The 6fπ level of FH⁹⁺ at R = 4 bohr

An electron in ℝ³ has H = −½Δ − 9/r_A − 1/r_B in atomic units, with A and B fixed 4 apart. In ξ = (r_A+r_B)/4 and η = (r_B−r_A)/4, 6fπ has axial angular momentum m = 1, 2 nodes in ξ and 2 nodes in η. We enclose the 6fπ eigenvalue E.

Bounds are rounded outwards (lower ones down, upper ones up). Gaps and percentages come from the printed numbers, unless stated otherwise.

At R = 0 the level is the 6f state of charge 10, at −25/18. 4pπ, 5dπ and 6fπ never cross, so at large R they end at −81/32 (n = 4 on A), −81/50 (n = 5 on A) and −9/8 (n = 6 on A), 6fπ with parabolic numbers n₁ = 2, n₂ = 2.

With E = −(1/8)p², 2r_Ar_B(H−E) splits into
X = −∂(ξ²−1)∂ + 1/(ξ²−1) + p²(ξ²−1) − 40ξ on ξ > 1 and Y = −∂(1−η²)∂ + 1/(1−η²) + p²(1−η²) − 32η on |η| < 1.
Let α be X's third eigenvalue, and β Y's third. Both grow with p, and they cancel at the p of 6fπ. So any p and λ with α ≥ λ ≥ −β prove E ≥ −(1/8)p², and the reverse inequalities prove the reverse.

For a lower bound take p = 3.27 and λ = −18.5, and put ν = 40/2p = 2000/327 and x = 6.54(ξ−1). Expand in Laguerre functions, f = √x e^(−x/2) Σ cₖLₖ⁽¹⁾(x), whose squared norms go as the binomials C(k+1,1). X is the diagonal 13.08(k+1) − ν(ν−1) − 40, plus D†D with D = x d/dx + x/2 − 1673/327, minus 3.27/(x+13.08). D†D is a sum of squares that link neighbouring k. The last term is −1/4 plus more squares, since f²x/(x+13.08) is the minimum of (f−d)² + xd²/13.08 over a second series d with coefficients dₖ. Dropping the squares that reach k ≥ 5 can only lower X + 18.5. It leaves a diagonal tail ≥ 25.4 and this form, exact in the proof and rounded here:
−39.96c₀² − 53.76c₁² − 41.41c₂² − 2.887c₃² + 61.79c₄² + (4.616c₀ + 2c₁)² + 2(3.616c₁ + 3c₂)² + 3(2.616c₂ + 4c₃)² + 4(1.616c₃ + 5c₄)² + 0.25(c₀ − d₀)² + 0.5(c₁ − d₁)² + 0.75(c₂ − d₂)² + (c₃ − d₃)² + 1.25(c₄ − d₄)² + 0.03823(d₀ − d₁)² + 0.1147(d₁ − d₂)² + 0.2294(d₂ − d₃)² + 0.3823(d₃ − d₄)².
Gaussian elimination, here and below on the exact form, gives the pivots 0.288 (d₀), −18.6 (c₀), 0.648 (d₁), −18.9 (c₁), 1.07 (d₂), 22.0 (c₂), 1.56 (d₃), 11.5 (c₃), 1.54 (d₄), 71.9 (c₄). Each negative one counts an eigenvalue under λ, and with 2 negative pivots, α ≥ −18.5.

On series Σ (2l+1)uₗPₗ⁽¹⁾(η) of associated Legendre functions, Y − 18.5 has the form Σ C(l+1,2)[(2l+1)(l²+l−50.5)uₗ² + 32(l+2)(uₗ−uₗ₊₁)² + 10.6929(l+2)(l+3)(uₗ−uₗ₊₂)²/(2l+3)]. Dropping the squares that reach l ≥ 9 leaves a tail ≥ 39.5 and this symmetric 8×8 band matrix:
l | diagonal | to l+1 | to l+2 | pivot
1 | −23.84 | −96 | −25.66 | −23.8
2 | −95.85 | −384 | −91.65 | 291
3 | −33.48 | −960 | −213.9 | −277
4 | 634.9 | −1920 | −408.3 | 4579
5 | 2802 | −3360 | −690.9 | 2699
6 | 7902 | −5376 | −1078 | 3432
7 | 16441 | −8064 | – | 4839
8 | 22300 | – | – | 1168
With 2 negative pivots, β ≥ 18.5 and E ≥ −(1/8)(3.27)² ≥ −1.337.

For an upper bound keep every square, but set the coefficients with k ≥ 5 or l ≥ 9 to zero, which can only raise α and β. At p = 3.23, λ = −19 and ν = 2000/323, X + 19 gives
−40.48c₀² − 55.12c₁² − 43.91c₂² − 6.873c₃² + 56.01c₄² + (4.692c₀ + 2c₁)² + 2(3.692c₁ + 3c₂)² + 3(2.692c₂ + 4c₃)² + 4(1.692c₃ + 5c₄)² + 5(0.6920c₄)² + 0.25(c₀ − d₀)² + 0.5(c₁ − d₁)² + 0.75(c₂ − d₂)² + (c₃ − d₃)² + 1.25(c₄ − d₄)² + 0.03870(d₀ − d₁)² + 0.1161(d₁ − d₂)² + 0.2322(d₂ − d₃)² + 0.3870(d₃ − d₄)² + 0.5805d₄²,
with pivots 0.289 (d₀), −18.4 (c₀), 0.650 (d₁), −19.0 (c₁), 1.08 (d₂), 21.7 (c₂), 1.57 (d₃), 5.23 (c₃), 2.12 (d₄), −59.4 (c₄), so α < −19. Y − 19 gives Σ C(l+1,2)[(2l+1)(l²+l−51)uₗ² + 32(l+2)(uₗ−uₗ₊₁)² + 10.4329(l+2)(l+3)(uₗ−uₗ₊₂)²/(2l+3)]:
l | diagonal | to l+1 | to l+2 | pivot
1 | −25.96 | −96 | −25.04 | −26.0
2 | −105.6 | −384 | −89.42 | 249
3 | −60.30 | −960 | −208.7 | −377
4 | 577.8 | −1920 | −398.3 | 3554
5 | 2698 | −3360 | −674.1 | 2316
6 | 7729 | −5376 | −1052 | 2366
7 | 17761 | −8064 | – | 269
8 | 35662 | – | – | −407665
With 3 negative pivots, β < 19 and E < −1.304.

Keeping N Laguerre and L Legendre terms, and tuning p, gives these bounds on E. The spreads are the distances between the two bounds on α, and on β, at the true p.
N | L | α spread | β spread | lower | upper | gap/(−E) | time
0 | 0 | – | – | −4.13 | none | – | 7 ms
4 | 4 | 0.6 | 28 | −2.01 | −1.05 | 73% | 9 ms
4 | 6 | 0.6 | 5 | −1.45 | −1.26 | 14% | 8 ms
5 | 8 | 0.006 | 0.4 | −1.327 | −1.314 | 0.99% | 8 ms
5 | 10 | 0.006 | 0.003 | −1.31589 | −1.31561 | 0.021% | 10 ms
6 | 12 | 6×10⁻⁶ | 9×10⁻⁶ | −1.31571204 | −1.31571157 | 3.6×10⁻⁵% | 10 ms
8 | 14 | 2×10⁻⁹ | 1×10⁻⁸ | −1.31571168498 | −1.31571168462 | 2.7×10⁻⁸% | 10 ms
The first row, with no squares, solves 12p + 20/p − 400/p² = 60.25. With long cuts but one whole group of squares omitted, the bound is −2.61 without 32(1−η) (98% too low), −1.67 without D†D (27% too low), −1.62 without p²(1−η²) (23% too low) and −1.3177 without the differences of the dₖ (0.15% too low).

Uncertified, the eigenfunctions of X and Y for 6fπ have ⟨ξ⟩ = 1.948, ⟨ξ²⟩ = 4.549, ⟨η⟩ = 0.255 and ⟨η²⟩ = 0.263. So ⟨1/r_A⟩ = (1/2)(1.948 + 0.255)/(4.549 − 0.263) = 0.257, ⟨1/r_B⟩ = (1/2)(1.948 − 0.255)/(4.549 − 0.263) = 0.198. Their unrounded values give ⟨−½Δ⟩ = 1.19 and, by the virial theorem, dE/dR = 0.030.

Changing B's charge at R = 4, cuts that reach a gap of 0.01% before rounding give:
Z_B | p | N | L | E
0 | 3.0 | 5 | 11 | [−1.1251, −1.1249]
0.25 | 3.1 | 5 | 11 | [−1.1716, −1.1714]
0.5 | 3.1 | 5 | 11 | [−1.2188, −1.2186]
0.75 | 3.2 | 6 | 10 | [−1.2669, −1.2667]
1 | 3.2 | 6 | 10 | [−1.3159, −1.3157]
1.25 | 3.3 | 6 | 10 | [−1.3657, −1.3655]
1.5 | 3.4 | 6 | 10 | [−1.4164, −1.4162]